A wire network of seven cells at flux 3/10 per square

· 1 1 · · ·
· 1 2 3 · ·
4 4 5 6 6 7
· · 5 6 · ·

Equal digits mark the unit squares of one cell, and thin wires follow the cells' outlines. With f = 3/10 flux quanta per square, bound the lowest eigenvalue λ of (−i d/ds − a)², where a is the vector potential along a wire and junctions are Kirchhoff. In a superconductor, λ sets the Little–Parks shift of Tc.

Bounds are rounded outwards (lower ones down, upper ones up). Percentages come from the printed bounds.

From the picture's lower left corner, the junctions are at A(3, 3), B(1, 2), C(2, 2), D(3, 2), E(4, 2), F(5, 2), G(2, 1), H(5, 1), I(3, 0). A ring of length P whose flux is δ from an integer costs at least (2πδ/P)². Share out each wire's kinetic energy among rings:

cells enclosed | wires | P | flux | level | share | share×level ≥
2 | AC AD CD | 4 | 3/10 | 9π²/400 | 1/12 | 0.0185
4 | BC BG CG | 6 | 3/5 | 4π²/225 | 1/12 | 0.0146
5 | CD CG DI GI | 6 | 3/5 | 4π²/225 | 1/12 | 0.0146
7 | FH FH′ | 4 | 3/10 | 9π²/400 | 1/4 | 0.0555
1, 4 | AB AC BG CG | 12 | 3/2 | π²/144 | 1/2 | 0.0342
5, 6 | CD CG DE EF FH GI HI | 10 | 3/2 | π²/100 | 1/3 | 0.0328
1, 2, 3 | AB AE BC CD DE | 10 | 3/2 | π²/100 | 5/12 | 0.0411
2, 4, 5 | AC AD BC BG DI GI | 12 | 3/2 | π²/144 | 1/3 | 0.0228
3, 6, 7 | AD AE DI EF FH′ HI | 12 | 3/2 | π²/144 | 7/12 | 0.0399
4, 5, 6, 7 | BC BG CD DE EF FH′ GI HI | 16 | 12/5 | π²/400 | 1/12 | 0.0020

No wire's shares may exceed 1 in all, and each wire collects share×level from every ring through it. The phase θ is for later.

wire | cells beside it | ℓ | θ = 2πf∫x dy | share used | cost per probability
AB | 1 | 5 | 3π/5 | 11/12 | 0.0342 + 0.0411 = 0.0753
AC | 1, 2 | 2 | −6π/5 | 11/12 | 0.0185 + 0.0342 + 0.0228 = 0.0755
AD | 2, 3 | 1 | −9π/5 | 1 | 0.0185 + 0.0228 + 0.0399 = 0.0812
AE | 3 | 2 | −12π/5 | 1 | 0.0411 + 0.0399 = 0.0810
BC | 1, 4 | 1 | 0 | 11/12 | 0.0146 + 0.0411 + 0.0228 + 0.0020 = 0.0805
BG | 4 | 4 | 0 | 1 | 0.0146 + 0.0342 + 0.0228 + 0.0020 = 0.0736
CD | 2, 5 | 1 | 0 | 1 | 0.0185 + 0.0146 + 0.0328 + 0.0411 + 0.0020 = 0.1090
CG | 4, 5 | 1 | −6π/5 | 1 | 0.0146 + 0.0146 + 0.0342 + 0.0328 = 0.0962
DE | 3, 6 | 1 | 0 | 5/6 | 0.0328 + 0.0411 + 0.0020 = 0.0759
DI | 5, 6 | 2 | −18π/5 | 1 | 0.0146 + 0.0228 + 0.0399 = 0.0773
EF | 6 | 1 | 0 | 1 | 0.0328 + 0.0399 + 0.0020 = 0.0747
FH | 6, 7 | 1 | −3π | 7/12 | 0.0555 + 0.0328 = 0.0883
FH′ | 7 | 3 | −18π/5 | 11/12 | 0.0555 + 0.0399 + 0.0020 = 0.0974
GI | 5 | 2 | −6π/5 | 5/6 | 0.0146 + 0.0328 + 0.0228 + 0.0020 = 0.0722
HI | 6 | 3 | −12π/5 | 1 | 0.0328 + 0.0399 + 0.0020 = 0.0747

The cheapest wire bounds the whole, so λ ≥ 0.0722, set by GI. From above, London's trial state has constant modulus. If its phase winds (1, 0, 0, 1, 1, 1, 0) times around the cells, its loop currents 2πj obey Kirchhoff's equations, with lengths as resistances and winding − flux as the source:

8j₁ − 2j₂ − j₄ = 1 − 9/10
−2j₁ + 4j₂ − j₃ − j₅ = −3/10
−j₂ + 4j₃ − j₆ = −3/10
−j₁ + 6j₄ − j₅ = 1 − 3/5
−j₂ − j₄ + 6j₅ − 2j₆ = 1 − 3/5
−j₃ − 2j₅ + 8j₆ − j₇ = 1 − 9/10
−j₆ + 4j₇ = −3/10

Thus j ≈ (0.0025, −0.0795, −0.0926, 0.0787, 0.0696, 0.0092, −0.0727), and Σj×(right side) ≈ 0.1339. Times 4π², over the total length 30, this gives λ ≤ 0.1763. The windings (1, 0, 0, 0, 1, 1, 0) give the next-lowest value, 0.2031.

Solving on each wire gives an exact count. The levels below k² number Σ⌊kℓ/π⌋ plus the negative pivots of the Hermitian matrix with diagonal Σ cot kℓ and off-diagonals −Σexp(iθ)/sin kℓ.

Here every kℓ is below π, so only the pivots count.

k | pivots, A to I | count
0.3767 | 4.34, 2.01, 3.65, 3.86, 4.30, 3.81, 1.60, 1.64, 0.0037 | 0
0.3768 | 4.33, 2.01, 3.65, 3.85, 4.29, 3.80, 1.60, 1.64, −0.0031 | 1

The count gives 0.141902 ≤ λ ≤ 0.141979. The rings reach 51% of that upper bound, and London's exceeds it by 24%.

The three methods at this and other fields:

flux f | rings' bound, best shares | λ | London's bound | windings
1/20 | 0.0175 | 0.0296 to 0.0297 | 0.0302 | (0, 0, 0, 0, 0, 0, 0)
1/10 | 0.0505 | 0.101 to 0.102 | 0.121 | (0, 0, 0, 0, 0, 0, 0)
1/5 | 0.0651 | 0.125 to 0.126 | 0.156 | (1, 0, 0, 0, 0, 1, 0)
3/10 | 0.0759 | 0.141902 to 0.141979 | 0.177 | (1, 0, 0, 1, 1, 1, 0)
2/5 | 0.0464 | 0.117 to 0.118 | 0.227 | (1, 0, 1, 1, 1, 1, 0)
1/2 | 0.0685 | 0.0972 to 0.0973 | 0.250 | (2, 0, 1, 1, 1, 1, 1)